Cutting the dication of [10]annulene into fragments: lower bounds in the Hubbard model

The neutral parent is C₁₀H₁₀, with the SMILES C1=CC=CC=CC=CC=C1. Its 10 carbons, numbered in that order, have one π orbital each, and the 10 bonds are 1–2–…–10 and 1–10. The Hamiltonian is H = −t Σ hᵢⱼ + U Σ nᵢ↑nᵢ↓, where hᵢⱼ = Σσ (c†ᵢσ cⱼσ + h.c.) hops along a bond. Here t = 1 and U = 4, so energies are in units of t.

We bound E₀, the lowest energy of this finite lattice model with eight π electrons, using interacting pieces of at most four atoms.

Bounds are rounded outwards (lower ones down, upper ones up). Gaps and percentages come from the printed numbers.

From above, the best determinant found, which breaks spin symmetry with |n↑ − n↓| up to 0.71, gives −6.288 and a Lanczos vector of spin 1 over 44,100 determinants gives E₀ ≤ −7.647, with a hopping energy of −10.1. For a lower bound, put xᵢ = nᵢ − 1 and qᵢ = xᵢ²/2. Since Σxᵢ = −2, the on-site terms equal 4Σqᵢ − 4, and any multiple μ(Σxᵢ + 2) can be subtracted. If H is cut into pieces, E₀ is at least the sum of their lowest eigenvalues, each taken over all electron numbers N and spins S (Anderson's bound).

Start with the bonds. Each term is shared equally among those of the 10 pieces that contain it. Here μ = −2.4, which leaves a constant of 0.8. Like pieces share a row.

piece | how many | N, S | energy ≥
−h₁₂ + 2(q₁ + q₂) + 1.2(x₁ + x₂) | 10 | 2, 0 | −1.237

So E₀ ≥ 0.8 − 10×1.237 = −11.570.

The next table tunes the shares, then adds a free-electron piece that spans the whole graph (its minimum is −Σ|one-electron levels|), and then lets overlapping pieces trade terms Sᵢ·Sⱼ, xᵢxⱼ and longer hops that cancel in the sum. Each entry has its own tuned μ.

pieces | how many | atoms in each | equal | tuned | free piece | trades | gap/hopping energy | seconds
bonds | 10 | 2 | −11.42 | −11.42 | −10.31 | −10.31 | 26% | 0.2
stars (an atom and its neighbours) | 10 | 3 | −9.67 | −9.45 | −9.38 | −8.82 | 12% | 0.3
connected sets of four | 10 | 4 | −9.07 | −8.70 | −8.70 | −8.53 | 8.7% | 0.5

For the connected sets of four, the three steps remove 26%, 0% and 12% of the equal shares' gap.

Here is a whole certificate on the connected sets of four, with the shares from the column “trades” rounded. Here μ = −1.42, which leaves a constant of −1.16. Copies are images under the symmetries of H. A piece's slack is its mean in the symmetry-averaged trial state less its bound.

piece | copies | N, S | energy ≥ | slack
−0.29(h₁₂ + h₃₄) + 0.03(h₁₃ + h₂₄) − 0.08h₁₄ − 0.34h₂₃ + 0.35(q₁ + q₄) + 1.65(q₂ + q₃) + 0.06(x₁ + x₄) + 0.6(x₂ + x₃) − 0.23(x₁x₂ + x₃x₄) + 0.46x₂x₃ − 0.07(S₁·S₂ + S₃·S₄) + 0.14S₂·S₃ | 10 | 4, 0 | −0.592 | 0.072
−0.08(h₁₂ + h₁,₁₀ + h₂₃ + h₃₄ + h₄₅ + h₅₆ + h₆₇ + h₇₈ + h₈₉ + h₉,₁₀) − 0.06(h₁₃ + h₁₉ + h₂₄ + h₂,₁₀ + h₃₅ + h₄₆ + h₅₇ + h₆₈ + h₇₉ + h₈,₁₀) + 0.08(h₁₄ + h₁₈ + h₂₅ + h₂₉ + h₃₆ + h₃,₁₀ + h₄₇ + h₅₈ + h₆₉ + h₇,₁₀) + 0.1(x₁ + x₂ + x₃ + x₄ + x₅ + x₆ + x₇ + x₈ + x₉ + x₁₀) | 1 | free | −1.544 | 0.258

So E₀ ≥ −1.16 − 10×0.592 − 1.544 = −8.624. The slacks of all copies add up to 0.978, which is this certificate's gap up to rounding, and 74% of that lies in the piece on {1, 2, 3, 4} and its images. The best entry in the table of all the cuts gives −8.53 ≤ E₀ ≤ −7.647.